Sums of squares for the J₁–J₂ XX chain

Each site n ∈ ℤ has a spin ½, with Pauli matrices Xₙ, Yₙ, Zₙ, and

H = Σₙ [XₙXₙ₊₁ + YₙYₙ₊₁ − 0.75 (XₙXₙ₊₂ + YₙYₙ₊₂)].

Bound the ground-state energy per site, e, by writing H as a constant plus squares.

Bounds are rounded outwards (lower ones down, upper ones up), but values after ≈ are rounded to the nearest. Gaps come from the printed numbers, unless stated otherwise.

Term by term, e ≥ −3.5. Anticommuting terms do better: (X₁X₂ + Y₂Y₃)² = 2 and (−0.75X₁X₃ − 0.75Y₃Y₅)² = 1.125, so e ≥ −√2 − √1.125 ≥ −2.475.

A square A†A has a nonnegative mean, and a Pauli string's lies in [−1, 1]. Write ≃ for equality once summed over translates.
A = 4 + 2Y₂Y₃ + 2X₃X₄ − Y₁Y₃ − X₃X₅ has A†A = 26 − 4Y₁Y₂ + 16Y₂Y₃ + 16X₃X₄ − 4X₄X₅ − 8Y₁Y₃ − 8X₃X₅ ≃ 26 + 12X₁X₂ + 12Y₁Y₂ − 8X₁X₃ − 8Y₁Y₃.
The summand of H is then ≃ (1/12) A†A − 13/6 − (1/12) X₁X₃ − (1/12) Y₁Y₃, so e ≥ −13/6 − 1/12 − 1/12 = −7/3 ≈ −2.3333.

A better choice:
B = 6 + 3Y₂Y₃ + 3X₃X₄ − 2Y₁Y₃ − 2X₃X₅ has B†B = 62 − 12Y₁Y₂ + 36Y₂Y₃ + 36X₃X₄ − 12X₄X₅ − 24Y₁Y₃ − 24X₃X₅ ≃ 62 + 24X₁X₂ + 24Y₁Y₂ − 24X₁X₃ − 24Y₁Y₃.
C = 4 + 2X₂X₃ + 2Y₃Y₄ − X₁X₃ − Y₃Y₅ has C†C = 26 − 4X₁X₂ + 16X₂X₃ + 16Y₃Y₄ − 4Y₄Y₅ − 8X₁X₃ − 8Y₃Y₅ ≃ 26 + 12X₁X₂ + 12Y₁Y₂ − 8X₁X₃ − 8Y₁Y₃.
The summand of H is then ≃ (1/96) B†B + (1/16) C†C − 109/48, so e ≥ −109/48 ≈ −2.2708.

A better choice:
D = 9 + 4Z₂Z₃ + 3X₃X₄ + 3Y₃Y₄ + 3Z₁Z₃ − 3X₃X₅ − 3Y₃Y₅ has D†D = 142 + 24Z₁Z₂ + 72Z₂Z₃ + 54X₃X₄ + 54Y₃Y₄ − 18Z₃Z₄ − 18X₄X₅ − 18Y₄Y₅ + 54Z₁Z₃ − 54X₃X₅ − 54Y₃Y₅ − 18Z₃Z₅ ≃ 142 + 36X₁X₂ + 36Y₁Y₂ + 78Z₁Z₂ − 54X₁X₃ − 54Y₁Y₃ + 36Z₁Z₃.
E = 3 + 2X₁X₂ + 2Y₁Y₂ − 2Z₁Z₂ − X₁X₃ − Y₁Y₃ − Z₁Z₃ has E†E = 24 + 20X₁X₂ + 20Y₁Y₂ − 20Z₁Z₂ − 4X₂X₃ − 4Y₂Y₃ + 4Z₂Z₃ − 8X₁X₃ − 8Y₁Y₃ − 8Z₁Z₃ ≃ 24 + 16X₁X₂ + 16Y₁Y₂ − 16Z₁Z₂ − 8X₁X₃ − 8Y₁Y₃ − 8Z₁Z₃.
F = 4X₁X₂ + 4Y₁Y₂ − 4Z₁Z₂ + 4X₁X₃ + 4Y₁Y₃ + 3Z₁Z₃ has F†F = 89 + 32X₁X₂ + 32Y₁Y₂ − 32Z₁Z₂ + 32X₂X₃ + 32Y₂Y₃ − 24Z₂Z₃ − 24X₁X₃ − 24Y₁Y₃ − 32Z₁Z₃ ≃ 89 + 64X₁X₂ + 64Y₁Y₂ − 56Z₁Z₂ − 24X₁X₃ − 24Y₁Y₃ − 32Z₁Z₃.
The summand of H is then ≃ (1/120) D†D + (3/160) E†E + (1/160) F†F − 1051/480 + (1/20) Z₁Z₃, so e ≥ −1051/480 − 1/20 = −215/96 ≈ −2.2396.

Matrix-product states of bond dimension χ give e ≤ −1.964 (χ = 2), −1.992 (χ = 4), −1.998 (χ = 8) and −1.999 (χ = 16 to 32). From its unrounded means, the best has ⟨D†D⟩ = 18.16, ⟨E†E⟩ = 1.09 and ⟨F†F⟩ = 4.1. With their weights these contribute 0.151 + 0.020 + 0.026 = 0.197 to its excess of about 0.241 over −215/96, and the leftover strings the rest. The best product state found has −1.750, which puts the correlation energy at about 0.249. Gaps to −1.999 below are fractions of that.

A semidefinite program finds the best squares built from all strings, of limited length, in a window of sites, with leftover terms of H bounded by their size:

most factors | most sites spanned | window | strings | e ≥ | gap | time
1 | 1 | 4 | 13 | −3.5 | 603% | 0.02 s
1 | 1 | 12 | 37 | −3.5 | 603% | 0.02 s
2 | 2 | 4 | 40 | −2.351 | 141% | 0.02 s
2 | 2 | 10 | 112 | −2.160 | 65% | 0.09 s
2 | 3 | 6 | 100 | −2.138 | 56% | 0.07 s
3 | 3 | 4 | 112 | −2.351 | 141% | 0.05 s
3 | 3 | 6 | 208 | −2.132 | 53% | 0.2 s
2 | 3 | 10 | 184 | −2.059 | 24% | 0.2 s
3 | 3 | 8 | 304 | −2.073 | 30% | 0.9 s
3 | 3 | 12 | 496 | −2.035 | 14% | 5 s
3 | 4 | 6 | 397 | −2.132 | 53% | 0.6 s
4 | 4 | 6 | 640 | −2.132 | 53% | 2 s

So −2.035 ≤ e ≤ −1.999. The lower bound comes from the row (3, 3, 12), by a separate certificate that is not printed. The row (2, 3, 10) falls from −2.059 to −2.090 when the squares may not use Zₙ anywhere, −2.080 without XₙYₙ₊₁, −2.080 without YₙXₙ₊₁, −2.068 without XₙYₙ₊₂ and −2.068 without YₙXₙ₊₂. Dropping the identity, XₙXₙ₊₁ or YₙYₙ₊₁ alone widens its unrounded gap by under 1%. Other strings, which it uses no more than these, were not tested.

uncertified mean | best row's optimum | trial state
XₙXₙ₊₁ | −0.603 | −0.623
YₙYₙ₊₁ | −0.603 | −0.575
XₙXₙ₊₂ | 0.552 | 0.561
YₙYₙ₊₂ | 0.552 | 0.508
ZₙZₙ₊₁ | −0.231 | −0.225
ZₙZₙ₊₂ | −0.173 | −0.150